Two electrons in an elliptic quantum dot in a magnetic field

Two electrons in a trap with frequencies 1 and 1.2, and a magnetic field of cyclotron frequency 1, have the relative Hamiltonian H = p² + ¼[1.25x² + 1.69y²] − 0.5L + λ/r on ℝ², in oscillator units, with λ = 4 and L the angular momentum. E₁ ≤ E₂ ≤ … are its triplet levels that are odd under inversion.

Bounds, including ρ, are rounded outwards (lower ones down, upper ones up), and the starting bound on E₇ is lowered by a further 0.001. Gaps come from the printed numbers.

At λ = 0 the modes have frequencies ½[√(2.2² + 1²) ∓ √(0.2² + 1²)], so the levels 0.6984(i + ½) + 1.7182(j + ½), with i + j odd, begin with 1.9067 at (1, 0), 2.9265 at (0, 1), 3.3035 at (3, 0), 4.3233 at (2, 1), 4.7003 at (5, 0), 5.3431 at (1, 2) and 5.7201 at (4, 1). The tangent 4/r ≥ 6/2.25 − 2r²/2.25³ takes 0.70233 off each squared trap frequency, leaving modes 0.33809 and 1.38601. So E₁ ≥ 3.866 from 2.66667 + 1.5 × 0.33809 + 0.5 × 1.38601 and E₂ ≥ 4.542 from 2.66667 + 3.5 × 0.33809 + 0.5 × 1.38601.

Trial functions are rᵏ exp(ilθ) exp(−0.3r²), with θ the angle from the x axis and |l| ≤ k ≤ D. H sends rᵏ to (l² − k²)rᵏ⁻² + λrᵏ⁻¹ + (1.2k + 1.2 − 0.5l)rᵏ + (0.0625 − 0.11 cos²θ)rᵏ⁺², and between l = −1, 1 and 3, cos²θ has diagonal 1/2, 1/2, 1/2 and couplings 1/4 and 1/4.

Levels rise with λ, and if Eₙ₊₁ ≥ ρ, a state with mean η < ρ and variance σ² proves Eₙ ≥ η − σ²/(ρ − η). So start from E₇ ≥ 5.719, and raise λ while the Ritz value of E₆ (D = 28) stays under that.
λ | Ritz values just below η | η − σ²/(ρ − η) | from here on
0.5 | 3.26, 3.52, 4.61, 4.87 | 5.6387 − (8.7×10⁻²⁷)/(5.719 − 5.6387) | E₆ ≥ 5.638
2.3 | 3.33, 4.27, 4.37, 5.47 | 5.5982 − (4.0×10⁻²⁴)/(5.638 − 5.5982) | E₅ ≥ 5.598
2.5 | 3.44, 4.36, 4.48 | 5.5391 − (6.5×10⁻²²)/(5.598 − 5.5391) | E₄ ≥ 5.539

At λ = 4, take ρ = 5.539. On the lowest three Ritz vectors, each negative eigenvalue μ of H − ρ against (H − ρ)² gives one of Lehmann's lower bounds ρ + 1/μ, from E₃ down. E₁'s gap is relative to its Coulomb shift 2.32.
D | functions | E₃ | E₂ | E₁ | σ² for E₁ | gap | time
4 | 12 | [5.2893, 5.2927] | [4.90, 5.02] | [4.2285, 4.2313] | 0.0031 | 0.12% | 10 ms
6 | 24 | [5.292340, 5.292409] | [4.9546, 4.9623] | [4.229647, 4.229720] | 9.2×10⁻⁵ | 0.0031% | 10 ms
8 | 40 | [5.2923982, 5.2924010] | [4.96007, 4.96033] | [4.2296877, 4.2296891] | 1.7×10⁻⁶ | 6.0×10⁻⁵% | 20 ms
12 | 84 | [5.292400720, 5.292400722] | [4.960287490, 4.960287564] | [4.229688632, 4.229688633] | 2.6×10⁻¹⁰ | 4.3×10⁻⁸% | 40 ms
For E₁ alone, ρ = 4.542 would have served too. E₁'s trial state has weights 0.0179, 0.9330, 0.0481, 0.0009 in l = −1, 1, 3, 5, and under 0.0001 in each other l.